Handy–Bessis bounds for the potential r⁴ (five dimensions, ℓ = 1)

A particle in five dimensions has H = p² + V(r), with V = r⁴ and ħ = 2m = 1. Its angular momentum is ℓ = 1. Bound the lowest level of this sector, E₀.

Bounds, including derived ones, are rounded outwards (lower ones down, upper ones up). Widths and widening factors come from the printed numbers.

The reduced radial function u obeys −u″ + Uu = Eu, with U = 6r⁻² + r⁴, and vanishes at the origin like r³. The lowest state has no node, so μₜ = ∫rᵗ Gu dr, with G = r³, are the moments of a positive measure. For a test function Gh, (H − E)Gh = GR with
  R = −h″ − 6r⁻¹h′ + (r⁴ − E)h.
At E = E₀, ∫GRu dr = 0. Taking h = rᵗ gives
  μₜ₊₄ − Eμₜ − t(t + 5)μₜ₋₂ = 0
With μ₀ = 1, in terms of E, μ₁, μ₋₁, μ₂ and μ₃,
  μ₄ = E
  μ₅ = Eμ₁ + 6μ₋₁
  μ₆ = 14 + Eμ₂
  μ₇ = 24μ₁ + Eμ₃

Their Hankel matrix must be positive, also when weighted by r⁻¹. For instance,
  μ₂μ₄ − μ₃² = Eμ₂ − μ₃² ≥ 0
  μ₃μ₅ − μ₄² = −E² + Eμ₁μ₃ + 6μ₃μ₋₁ ≥ 0
Where that fails, some h has R > 0, which the integral above forbids at E₀. At E = 8,
  h = r² − 4.4r + 5
  h′ = 2r − 4.4
  h″ = 2
  R = r⁶ − 4.4r⁵ + 5r⁴ − 8r² + 35.2r − 54 + 26.4r⁻¹
R is positive for r > 0, with minimum 0.45 at r ≈ 2.17. As h > 0 too, the local energy E + R/h exceeds E, and E₀ > 8 (Barta).
At E = 15,
  h = r⁴ − 6.4r³ + 12r² − 2r − 8.84
  h′ = 4r³ − 19.2r² + 24r − 2
  h″ = 12r² − 38.4r + 24
  R = r⁸ − 6.4r⁷ + 12r⁶ − 2r⁵ − 23.84r⁴ + 96r³ − 216r² + 183.6r − 35.4 + 12r⁻¹
R is positive for r > 0, with minimum 0.24 at r ≈ 1.79. Here h changes sign at r ≈ 2.04. Kept only where h < 0, so that hR < 0, the test function is a trial state of energy below E, so E₀ < 15.
The table has the best bounds found as more moments are used, each with an exactly checked h. Diagonalization guides the search for E. The interval's width is relative to the first excitation energy in this sector, E₁ − E₀ ≈ 9.80.

moments up to | matrix size | E₀ | width | seconds
r⁴ | 3 | ≥ −0.1 | — | 0.04
r⁶ | 4 | ≥ 8.9 | — | 0.05
r⁸ | 5 | [9.8, 13.6] | 0.39 | 0.08
r¹⁰ | 6 | [10.51, 11.07] | 0.057 | 0.09
r¹² | 7 | [10.812, 10.92] | 0.011 | 0.1
r¹⁴ | 8 | [10.827, 10.8472] | 0.0021 | 0.1
r¹⁶ | 9 | [10.8416, 10.8459] | 4.4×10⁻⁴ | 0.2
r²⁰ | 11 | [10.842413, 10.84257] | 1.6×10⁻⁵ | 0.2
r²⁴ | 13 | [10.8424369, 10.8424422] | 5.4×10⁻⁷ | 0.3
r²⁸ | 15 | [10.84243795, 10.84243813] | 1.8×10⁻⁸ | 0.4

With moments up to r¹⁰: leaving out the matrix weighted by r⁻¹ widens the interval to [5.8, 17.1], by a factor of 20. Any positive factor may multiply both the measure and the test function, which changes the recursion. With moments up to r¹⁰, and factors scaled to the diagonalized state's size:

factor | E₀ | width
exp(−r) | [10.76, 11.24] | 0.049
exp(−3r) | [10.63, 11.03] | 0.041
exp(−7r) | [10.44, 12.0] | 0.16
exp(−0.4r²) | [10.811, 10.92] | 0.011
exp(−r²) | [10.836, 10.867] | 0.0032
exp(−3r²) | [−131.5, 13.2] | 15

With the factor exp(−r²),
  R = −h″ + (4r − 6r⁻¹)h′ + (r⁴ − 4r² + 14 − E)h
  μₜ₊₄ − 4μₜ₊₂ + [2(2t + 7) − E]μₜ − t(t + 5)μₜ₋₂ = 0
At E = 10.66,
  h = r⁴ − 7r³ + 14r² − 9r + 11
  h′ = 4r³ − 21r² + 28r − 9
  h″ = 12r² − 42r + 28
  R = r⁸ − 7r⁷ + 10r⁶ + 19r⁵ − 25.66r⁴ − 71.38r³ + 78.76r² + 101.94r − 159.26 + 54r⁻¹
R is positive for r > 0, with minimum 0.25 at r ≈ 1.48. Also h > 0, so E₀ > 10.66.
At E = 11,
  h = r⁴ + 20r³ − 40r² − 11r − 88
  h′ = 4r³ + 60r² − 80r − 11
  h″ = 12r² + 120r − 80
  R = r⁸ + 20r⁷ − 44r⁶ − 91r⁵ + 91r⁴ + 344r³ − 124r² − 557r + 296 + 66r⁻¹
R is positive for r > 0, with minimum 0.58 at r ≈ 1.06. Here h changes sign at r ≈ 2.56, so E₀ < 11.

moments up to | E₀ with this factor | width | seconds
r⁴ | ≥ 9.9 | — | 0.04
r⁶ | [10.0, 11.4] | 0.14 | 0.06
r⁸ | [10.71, 10.94] | 0.023 | 0.08
r¹⁰ | [10.836, 10.867] | 0.0032 | 0.09
r¹² | [10.8389, 10.84286] | 4.0×10⁻⁴ | 0.1
r¹⁴ | [10.84234, 10.84285] | 5.2×10⁻⁵ | 0.1
r¹⁶ | [10.842405, 10.842462] | 5.8×10⁻⁶ | 0.2
r²⁰ | [10.84243778, 10.8424389] | 1.1×10⁻⁷ | 0.2

Together, these bounds put E₀ in [10.84243795, 10.84243813]. E₀ is concave in the coefficient of r⁴ in V, with slope ⟨r⁴⟩. The same method gives E₀ ≥ 10.4682586 at 0.9 and E₀ ≥ 11.1924327 at 1.1. The chords to E₀ ≤ 10.84243813 at 1 put ⟨r⁴⟩ in [3.49, 3.75], and diagonalization gives 3.61.

Perturbation theory about the oscillator 4r², whose lowest state is r³ exp(−r²), multiplies that state by 1 + h₁ + h₂ + …, with
  h₁ = (7r² − 2r⁴)/32
  h₂ = (66r² + 129r⁴ − 68r⁶ + 12r⁸)/6144
Its partial sums, of the terms as rounded, compare with the best bounds on E₀ as follows.

order | energy term | sum | (sum − nearer bound)/(E₁ − E₀)
0 and 1 | 10.9375 | 10.9375 | 0.0097
2 | −77/512 ≈ −0.1504 | 10.7871 | −0.0056
3 | 1855/16384 ≈ 0.1132 | 10.9003 | 0.0059
4 | ≈ −0.1329 | 10.7674 | −0.0077
5 | ≈ 0.1878 | 10.9552 | 0.012
6 | ≈ −0.3047 | 10.6505 | −0.020

Let E* be the lowest level for ℓ = 2. With test functions r⁴ exp(−r²) h,
  R = −h″ + (4r − 8r⁻¹)h′ + (r⁴ − 4r² + 18 − E)h
  μₜ₊₄ − 4μₜ₊₂ + [2(2t + 9) − E]μₜ − t(t + 7)μₜ₋₂ = 0
  μ₄ = −18 + E + 4μ₂
  μ₅ = −22μ₁ + Eμ₁ + 8μ₋₁ + 4μ₃
  μ₆ = −54 + 4E − 10μ₂ + Eμ₂
At E = 14.8,
  h = r⁴ − 6.5r³ + 13r² − 10r + 8.5
  h′ = 4r³ − 19.5r² + 26r − 10
  h″ = 12r² − 39r + 26
  R = r⁸ − 6.5r⁷ + 9r⁶ + 16r⁵ − 24.3r⁴ − 58.8r³ + 67.6r² + 123r − 206.8 + 80r⁻¹
R is positive for r > 0, with minimum 0.18 at r ≈ 0.965. Also h > 0, so E* > 14.8.
At E = 15.4,
  h = r² − 2.5r − 0.3
  h′ = 2r − 2.5
  h″ = 2
  R = r⁶ − 2.5r⁵ − 4.3r⁴ + 10r³ + 11.8r² − 16.5r − 18.78 + 20r⁻¹
R is positive for r > 0, with minimum 0.20 at r ≈ 1.18. Here h changes sign at r ≈ 2.61, so E* < 15.4.
Moments up to r²⁰ put E* in [14.92341104, 14.92341195], and E* − E₀ in [4.08097291, 4.08097400].